The critical coupling of a finite-range well in four dimensions

(a) A particle in four dimensions has H = p² − λv, with ħ = 1, v = 1 + 3r² for r < 1 and v = 0 beyond. Enclose the coupling λ₁ above which it has a negative level.
(b) Enclose the coupling λ₁ above which it has a negative level with angular momentum ℓ = 1. The rest is as in (a).
(c) Enclose the coupling λ₁ above which it has a negative level with angular momentum ℓ = 3. The rest is as in (a).

Bounds are rounded outwards (lower ones down, upper ones up), and β is rounded up. Gaps and percentages come from the rounded numbers as printed.

(a) The lowest state f is radial. Here ∇²f = f″ + 3f′/r, with weight r³. At zero energy f ∝ 1/r² outside, so f′(1) = −2f(1). Let G invert f ↦ −∇²f; here Grⁿ = ((n + 4)/2 − rⁿ⁺²)/((n + 2)(n + 4)). Then 1/λ₁ is the top eigenvalue of the positive Birman–Schwinger operator K = Gv. The trace of K is (Gv)(0) = 1/4 + 3/8 = 5/8, so λ₁ ≥ 8/5 = 1.6.

For f > 0 and g = Kf, −∇²g = vf, so Barta's inequality and the Rayleigh quotient of g give inf f/g ≤ λ₁ ≤ ∫vfg/∫vg². Integrals use ∫rⁿ = 1/(n + 4) with the weight.

With f = 2 − r², vf = 2 + 5r² − 3r⁴ and g = (1/48)h, where h = 42 − 12r² − 10r⁴ + 3r⁶.
  (42 − 12r² − 10r⁴ + 3r⁶)(f/g − 48/23) = 192/23 − 528r²/23 + 480r⁴/23 − 144r⁶/23 = (1 − r²)²(192/23 − 144r²/23) ≥ 0
  ∫vfh = 21 + 31 − 103/4 − 4/5 + 15/4 − 9/14 = 1999/70
  ∫vh² = 441 + 714 − 465 − 798/5 + 376/3 + 12/7 − 171/16 + 3/2 = 1089077/1680
So λ₁ ≥ 48/23 > 2.086956 and λ₁ ≤ 48·(1999/70)/(1089077/1680) < 2.114496.

By the trace, K's other eigenvalues are at most 5/8 − 1089077/2302848 ≤ 0.16 = β. This f has ∫vf² = 1 + 4/3 − 11/8 + 3/10 = 151/120, and Temple's inequality for K gives λ₁ ≥ (∫vfg − β∫vf²)/(∫vg² − β∫vfg) = (1999/3360 − 0.16·(151/120))/(1089077/3870720 − 0.16·(1999/3360)) > 2.114207.

So 2.114207 ≤ λ₁ ≤ 2.114496, a gap of 0.014% of λ₁ itself. Numerically (uncertified) λ₁ ≈ 2.1144042. On the same scale the lower bounds 1.600000, 2.086956 and 2.114207 miss it by 24%, 1.3% and 0.0093%, and the upper by 0.0043%.

(b) Writing ψ = rYf(r), with Y a spherical harmonic, makes f a radial function in 6 dimensions, with ∇²f = f″ + 5f′/r and weight r⁵. At zero energy f ∝ 1/r⁴ outside, so f′(1) = −4f(1). Let G invert f ↦ −∇²f; here Grⁿ = ((n + 6)/4 − rⁿ⁺²)/((n + 2)(n + 6)). The trace of K is (Gv)(0) = 1/8 + 3/16 = 5/16, so λ₁ ≥ 16/5 = 3.2.

Integrals use ∫rⁿ = 1/(n + 6) with the weight.

With f = 3 − 2r², vf = 3 + 7r² − 6r⁴ and g = (1/160)h, where h = 90 − 40r² − 35r⁴ + 16r⁶.
  (90 − 40r² − 35r⁴ + 16r⁶)(f/g − 1011/200) = 501/20 − 589r²/5 + 7077r⁴/40 − 2022r⁶/25 = (r² − 1/2)²(509263/5425 − 2022r²/25) + (94249/43400)(r² − 262/307)² ≥ 0
  ∫vfh = 45 + 255/4 − 185/2 + 43/12 + 23 − 6 = 221/6
  ∫vh² = 1350 + 4275/2 − 2630 − 2105/3 + 16985/14 − 1285/16 − 1552/9 + 192/5 = 5819641/5040
So λ₁ ≥ 1011/200 = 5.055 and λ₁ ≤ 160·(221/6)/(5819641/5040) < 5.10382.

By the trace, K's other eigenvalues are at most 5/16 − 5819641/29702400 ≤ 0.12 = β. This f has ∫vf² = 3/2 + 15/8 − 16/5 + 1 = 47/40, and Temple's inequality for K gives λ₁ ≥ (∫vfg − β∫vf²)/(∫vg² − β∫vfg) = (221/960 − 0.12·(47/40))/(5819641/129024000 − 0.12·(221/960)) > 5.10342.

So 5.10342 ≤ λ₁ ≤ 5.10382, a gap of 0.0078% of λ₁ itself. Numerically (uncertified) λ₁ ≈ 5.103782. On the same scale the lower bounds 3.20000, 5.05500 and 5.10342 miss it by 37%, 0.96% and 0.0071%, and the upper by 0.00074%.

(c) Writing ψ = r³Yf(r), with Y a spherical harmonic, makes f a radial function in 10 dimensions, with ∇²f = f″ + 9f′/r and weight r⁹. At zero energy f ∝ 1/r⁸ outside, so f′(1) = −8f(1). Let G invert f ↦ −∇²f; here Grⁿ = ((n + 10)/8 − rⁿ⁺²)/((n + 2)(n + 10)). The trace of K is (Gv)(0) = 1/16 + 3/32 = 5/32, so λ₁ ≥ 32/5 = 6.4.

Integrals use ∫rⁿ = 1/(n + 10) with the weight.

With f = 5 − 4r², vf = 5 + 11r² − 12r⁴ and g = (1/672)h, where h = 273 − 168r² − 154r⁴ + 96r⁶.
  (273 − 168r² − 154r⁴ + 96r⁶)(f/g − 12) = 84 − 672r² + 1848r⁴ − 1152r⁶ = (r² − 1/4)²(1272 − 1152r²) + 9/2 + 36r² ≥ 0
  ∫vfh = 273/2 + 721/4 − 421 + 401/8 + 484/3 − 288/5 = 5953/120
  ∫vh² = 74529/10 + 43953/4 − 23646 − 15855/4 + 151970/9 − 13797/5 − 39744/11 + 1152 = 247150/99
So λ₁ ≥ 12 and λ₁ ≤ 672·(5953/120)/(247150/99) < 13.354.

So 12.000 ≤ λ₁ ≤ 13.354, a gap of 10% of λ₁ itself. Numerically (uncertified) λ₁ ≈ 13.3391. On the same scale the lower bounds 6.400 and 12.000 miss it by 52% and 10%, and the upper by 0.11%.